Effective mass along ∇y from the ground state's density, in an orthorhombic lattice with space group P2₁2₁2

In the infinite continuum, H = −∇² + (∇²√ρ)/√ρ has ground state √ρ, where

ρ = 1 − 0.25 C₁ + 0.15 C₂ − 0.15 C₃ + 0.5 C₄
C₁ = cos z
C₂ = cos x sin z
C₃ = cos y sin z
C₄ = sin x sin y sin z

The coordinates are the phases of the reciprocal basis vectors, in which ∇² = ∂x² + 1.5∂y² + 0.5∂z². For small k along ∇y the lowest band is φ|k|². Bound φ = m/m*, which is also a mean-field condensate's superfluid fraction at this density.

Bounds are rounded outwards (lower ones down, upper ones up). Percentages come from the printed numbers.

For periodic u, the state √ρ exp(iκ(y + u)) has energy κ²J, where J = ⟨ρ|∇(y + u)|²⟩ is a mean over the cell. The best u is exact to order κ², so φ = min J/1.5. Subdividing the cell proves 0.4 ≤ ρ ≤ 1.6, so φ ≥ 0.4. By Cauchy–Schwarz, any conserved current also gives a lower bound. A uniform one gives φ ≥ 1/⟨1/ρ⟩ ≥ 0.91, and straight streamlines (Leggett) the mean of each line's harmonic mean, φ ≥ 0.96. At fixed y, ρ averages to 1, so no u(y) improves on φ ≤ 1.

Any u has a residual r = ∇·ρ∇(y + u), and correcting it would lower J by exactly ⟨r (−∇·ρ∇)⁻¹ r⟩. Replacing ρ there by its extremes puts the minimum between J − R/0.4 and J − R/1.6, where R = ⟨r (−∇²)⁻¹ r⟩. These 16 waves are needed, with −∇²f = tf:

wave | t | mean square
f₁ = sin y sin z | 2 | 1/4
f₂ = sin x cos y sin z | 3 | 1/8
f₃ = sin x | 1 | 1/2
f₄ = cos x sin y | 2.5 | 1/4
f₅ = sin x cos 2z | 3 | 1/4
f₆ = sin y sin 2z | 3.5 | 1/4
f₇ = sin x cos y sin 2z | 4.5 | 1/8
f₈ = cos x sin y cos 2z | 4.5 | 1/8
f₉ = sin 2x cos y | 5.5 | 1/4
f₁₀ = sin 2y | 6 | 1/2
f₁₁ = sin x cos 2y | 7 | 1/4
f₁₂ = sin 2x cos y cos 2z | 7.5 | 1/8
f₁₃ = sin 2y cos 2z | 8 | 1/4
f₁₄ = sin x cos 2y cos 2z | 9 | 1/8
f₁₅ = cos 2x sin 2y | 10 | 1/4
f₁₆ = cos 2x sin 2y cos 2z | 12 | 1/8

∇y·∇C₁ = 0, ∇y·∇C₂ = 0, ∇y·∇C₃ = −1.5 f₁ and ∇y·∇C₄ = 1.5 f₂. So u = 0 has r = 0.225 f₁ + 0.75 f₂ and R = 0.225²×(1/4)/2 + 0.75²×(1/8)/3 ≈ 0.029766, giving 0.950 ≤ φ ≤ 0.988, which gains nothing from below. Next vary u in f₁ and f₂.

−∇·(C₁∇f₁) = (5/4) f₆
−∇·(C₂∇f₁) = (3/4) f₄ − (5/4) f₈
−∇·(C₃∇f₁) = (3/4) f₁₀ − f₁₃
−∇·(C₄∇f₁) = −(1/4) f₅ − (3/4) f₁₁ + f₁₄
−∇·(C₁∇f₂) = (7/4) f₇
−∇·(C₂∇f₂) = (7/8) f₉ − (9/8) f₁₂
−∇·(C₃∇f₂) = (1/4) f₃ − (1/2) f₅ + f₁₁ − (5/4) f₁₄
−∇·(C₄∇f₂) = (3/8) f₁₀ − (1/2) f₁₃ − (5/8) f₁₅ + (3/4) f₁₆

With coefficients c₁ and c₂, J = 1.5 − 0.1125 c₁ − 0.1875 c₂ + 0.5 c₁² + 0.375 c₂². Near its minimum, u = 0.11 f₁ + 0.25 f₂ has J ≈ 1.47024 and
r = 0.005 f₁ + 0.009375 f₃ − 0.012375 f₄ − 0.005 f₅ + 0.034375 f₆ + 0.109375 f₇ + 0.020625 f₈ − 0.0328125 f₉ − 0.0345 f₁₀ + 0.07875 f₁₁ + 0.0421875 f₁₂ + 0.046 f₁₃ − 0.101875 f₁₄ + 0.078125 f₁₅ − 0.09375 f₁₆.
Then R ≈ 0.00135 (its largest parts being 25% from f₇, 16% from f₁₁ and 11% from f₁₅), so 0.9779 ≤ φ ≤ 0.9796. The best u has the symmetry of ∇y·∇ρ, and all such waves up to a cutoff give:

symmetrized waves in u | J/1.5 ≤ | φ ≥ | φ ≤ | width/(1 − φ) | time
7 with t ≤ 3 | 0.9802 | 0.9779 | 0.9796 | 8.2% | 1 ms
18 with t ≤ 6 | 0.97972 | 0.97843 | 0.97940 | 4.7% | 1 ms
43 with t ≤ 10.5 | 0.97926 | 0.97902 | 0.97920 | 0.86% | 2 ms
97 with t ≤ 18.5 | 0.979150 | 0.979133 | 0.979146 | 0.062% | 2 ms
216 with t ≤ 31.5 | 0.97914265 | 0.97914161 | 0.97914239 | 0.0037% | 5 ms
476 with t ≤ 54 | 0.97914214 | 0.97914211 | 0.97914214 | 0.00014% | 15 ms

So 1.02130217 ≤ m*/m ≤ 1.02130221. Second order in ρ − 1 gives 1 − 0.029766/1.5, which is provably too high, by about 4.9% of 1 − φ. Along ∇x, φ lies in [0.9851, 0.9852], so that direction is lighter. Along ∇z, φ lies in [0.9587, 0.9588], so that direction is heavier.

Changing the modulation gives:

ρ | second order | certified φ
1 − 0.125 C₁ + 0.075 C₂ − 0.075 C₃ + 0.25 C₄ | 0.9950 | [0.9949, 0.9950]
1 + 0.15 C₂ − 0.15 C₃ + 0.5 C₄ | 0.9802 | [0.9794, 0.9795]
1 − 0.25 C₁ − 0.15 C₃ + 0.5 C₄ | 0.9802 | [0.9792, 0.9793]
1 − 0.25 C₁ + 0.15 C₂ + 0.5 C₄ | 0.9844 | [0.9836, 0.9837]
1 − 0.25 C₁ + 0.15 C₂ − 0.15 C₃ | 0.9958 | [0.9956, 0.9957]